How many electrons can the nuclei of Si₈O₁₂ hold?

Nuclei are fixed anywhere in the continuum: eight of charge 14 and twelve of charge 8. H is the nonrelativistic Coulomb Hamiltonian of N electrons, and E the bottom of its spectrum. Bound the largest N for which E is an eigenvalue.

The upper bounds in step 2 and the final percentage are rounded up.

1. Lieb's argument. Let φ = Σ μₖ/dₖ, with dₖ the distance to nucleus k and weights μₖ that sum to 1. Let ψ be a normalizable ground state, and take the inner product of (H − E)ψ = 0 with φ(rᵢ)⁻¹ψ, the weight being cut off far away if need be. The Hamiltonian without particle i is at least E, and the kinetic term is positive, as φ is superharmonic. Summing over i, the weighted repulsion averages less than the weighted attraction. Electron i's share in nucleus k is gᵢₖ = μₖ/(dᵢₖφᵢ) ≤ 1, and Gₖ = Σᵢ gᵢₖ, so the attraction is Σ ZₖGₖ/μₖ. A pair's weight is 1/φᵢ + 1/φⱼ = Σₖ gᵢₖgⱼₖ(dᵢₖ + dⱼₖ)/μₖ, and dᵢₖ + dⱼₖ ≥ rᵢⱼ, so the repulsion is at least Σ (Gₖ² − Gₖ)/(2μₖ). With cₖ = 2Zₖ + 1, some positions of the electrons therefore have Σ (Gₖ − cₖ/2)²/μₖ < Σ cₖ²/(4μₖ). Here Σ Gₖ = N and Σ cₖ = 8·29 + 12·17 = 436, so Cauchy–Schwarz gives 2N < 436 + √(Σ cₖ²/μₖ).

2. The weights.
Equal, with μ = 1/20 for charge 14 and 1/20 for charge 8: Σ cₖ²/μₖ = 8·29²·20 + 12·17²·20 = 203920, so N < 443.79.
In proportion to Zₖ, with μ = 7/104 for charge 14 and 1/26 for charge 8: Σ cₖ²/μₖ = 8·29²·104/7 + 12·17²·26 = 1330888/7, so N < 436.02.
In proportion to cₖ, with μ = 29/436 for charge 14 and 17/436 for charge 8: Σ cₖ²/μₖ = 8·29²·436/29 + 12·17²·436/17 = 190096, so N < 436.

3. From below. By Newton's theorem, one more electron in a spherical shell of large radius R feels at least the net charge of the rest, while its kinetic energy falls as 1/R² (Zhislin). The last electron sees a net charge 209 − N, so every N ≤ 208 is bound.

Result: the largest N is between 208 and 435, an excess of at most 110% of the nuclear charge.